Three protons and four neutrons in the 0f7/2 shell with a delta force: bounds on the lowest I = 27/2, T = 1/2 level

Three protons and four neutrons occupy one j = 7/2 orbit, a finite basis of 16 states, as in the simplest model of ⁴⁷V on a ⁴⁰Ca core. In MeV,
H = −2 n₀ − 1.57 n₁ − 0.48 n₂ − 0.74 n₃ − 0.23 n₄ − 0.7 n₅ − 0.12 n₆ − 1.22 n₇,
where n_J counts the pairs of angular momentum J = 0, …, 7 (isospin 1 for even J, 0 for odd). The pair energies are those of an attractive contact force whose spin-triplet strength is 1.5 times its singlet strength, scaled and rounded. Bound E, the lowest of the two levels with total spin I = 27/2 and isospin T = 1/2.

Bounds are rounded outwards (lower ones down, upper ones up), and the certificate's collected terms down. Gaps and percentages come from the printed numbers.

⟨H⟩ depends only on the mean n_J ≥ 0, so minimizing it under any conditions that every state obeys bounds E from below. There are 7·6/2 = 21 pairs, so E ≥ 21·(−2) = −42. Written as a sum over pairs, T² fixes Y = n₀ + n₂ + n₄ + n₆ at T(T + 1)/2 + 3·7·5/8 = 27/2. Likewise I² fixes X = 2 n₁ + 6 n₂ + 12 n₃ + 20 n₄ + 30 n₅ + 42 n₆ + 56 n₇ at I(I + 1) + 7·5·j(j + 1) = 783/4 + 2205/4 = 747. These sum rules give −21.52, at n₀ = 40/7, n₆ = 109/14 and n₇ = 15/2.

The square of the rank-k multipole operator (k = 2, …, 7) can't be negative. Recoupled into pairs, it is G_k = 7 + 2 Σ R_k(J) n_J ≥ 0, with R_k(J) = −8(−1)^J{7/2 7/2 J; 7/2 7/2 k} (a 6j symbol). The isovector one (k ≥ 1) is G′_k = 21 + 2 (Σ_(J even) − 3 Σ_(J odd)) R_k(J) n_J ≥ 0. The SO(5) quasi-spin Casimir gives n₀ = [(7 − v)(15 − v)/4 + t(t + 1) − 3/4]/8 at seniority v and reduced isospin t. State counting allows (v, t) = (5, 1/2) and (7, 1/2), with n₀ = 5/8 and 0, so n₀ ≤ 5/8.

Of these 14 inequalities the minimum violates six. Each step imposes the violated one that raises the bound most. Only the closest runners-up are named, and bounds come from the unrounded minima.
1. Imposing n₀ ≤ 5/8 gives E ≥ −14.09, at n₀ = 5/8, n₂ = 95/16, n₆ = 111/16 and n₇ = 15/2. In its place, G₃ (which was −9.3) would give −18.16, G′₁ (which was −20) would give −18.47 and G₅ (which was −6.1) would give −18.79.
2. G′₁ = 21 − (126 n₀ − 354 n₁ + 102 n₂ − 234 n₃ + 46 n₄ − 18 n₅ − 42 n₆ + 294 n₇)/63 is −20.2 there. Imposing G′₁ ≥ 0 gives E ≥ −13.81, at n₀ = 5/8, n₁ ≈ 1.48, n₂ ≈ 3.72, n₆ ≈ 9.15 and n₇ ≈ 6.02.
3. G′₂ = 21 + (210 n₀ − 510 n₁ + 98 n₂ − 30 n₃ − 70 n₄ + 330 n₅ − 70 n₆ − 294 n₇)/105 is −4.4 there. Imposing G′₂ ≥ 0 gives E ≥ −13.37, at n₀ = 5/8, n₁ ≈ 1.17, n₂ ≈ 3.72, n₅ ≈ 0.636, n₆ ≈ 9.15 and n₇ = 205/36. In its place, G₃ (which was −3.3) would give −13.53.
4. G₃ = 7 − (462 n₀ + 286 n₁ + 22 n₂ − 186 n₃ − 202 n₄ + 6 n₅ + 238 n₆ − 98 n₇)/231 is −3.08 there. Imposing G₃ ≥ 0 gives E ≥ −12.91, at n₀ = 5/8, n₁ ≈ 1.0181, n₂ ≈ 2.3620, n₄ ≈ 2.2286, n₅ ≈ 0.95045, n₆ ≈ 8.2844 and n₇ ≈ 5.5315.
Now all 14 hold. For a certificate, subtract the conditions with rounded multipliers, collect terms, and give all 21 pairs the lowest coefficient:
H ≥ H − 1.225 (5/8 − n₀) − 0.07714 G′₁ − 0.09174 G′₂ − 0.1498 G₃ − 0.8937 (Y − 27/2) − 0.01307 (X − 747)
≥ 16.4675 − 1.3983 n₀ − 1.3986 n₁ − 1.3986 n₂ − 1.2778 n₃ − 1.3987 n₄ − 1.3986 n₅ − 1.3986 n₆ − 1.3987 n₇
≥ 16.4675 − 21·1.3987 ≥ −12.91.
Leaving out one group at a time, the linear program falls to −14.21 without seniority, to −14.09 without the G′_k and to −13.37 without the odd-rank G_k, and can spare the even-rank G_k.

Trial states in this sector bound E from above. One of greatest G₂, with n_J ≈ 0.45, 0.35, 1.52, 0.65, 3.32, 1.76, 8.20, 4.74, gives E ≤ −11.42. The best I = 27/2, T = 1/2 vector in 5 determinants (5 ms), with n_J ≈ 0.57, 0.30, 1.35, 0.68, 3.31, 1.85, 8.27, 4.67, gives E ≤ −11.51. The best vector's excess of 1.40 MeV over −12.91 comes from the certificate's terms (multiplier times value in the unrounded state), led by 0.09174·6.75 for G′₂ (44%), 0.1498·2.21 for G₃ (24%), 0.07714·3.77 for G′₁ (21%), 0.1209·0.684 for n₃ (6%) and 1.225·0.0522 for (5/8 − n₀) (5%).

For O of the form a†a†a† (T1) or a†a†a (T2), the three-body terms of O†O + OO† ≥ 0 cancel, which leaves 37 matrix conditions on the n_J, of size ≤ 8. Step 4 violates 15, above all T2 at rank 1/2 and isospin 1/2. That one implies −91 n₀ − 100 n₁ + 2 n₂ + 160 n₃ + 116 n₄ − 21 n₅ − 67 n₆ + 45 n₇ ≥ 0, where step 4 has −222, and this cut alone gives −12.58. With all 37, a minimum (uncertified) has n_J ≈ 0.63, 0.40, 1.44, 0.62, 3.22, 1.62, 8.21, 4.86.
conditions | E ≥ | gap | time
sum rules | −21.52 | 532% | <1 ms
linear program | −12.91 | 74% | 1 ms
+ T1 | −12.34 | 44% | 20 ms
+ T2 | −11.82 | 16% | 40 ms
Gaps to the upper bound are shares of the 1.88 MeV spread of the pair energies. So −11.82 ≤ E ≤ −11.51 MeV, with the lower bound from the T2 row, whose own certificate isn't printed.

For 7 nucleons and I = 27/2, each isospin has its own value of Y, and so its own two lower bounds and upper bound:
T | levels | linear program | + T1, T2 | E ≤
1/2 | 2 | −12.91 | −11.82 | −11.51
3/2 | 1 | −11.11 | −9.78 | −9.34
This proves that T = 1/2 lies lowest, by at least 1.73 MeV.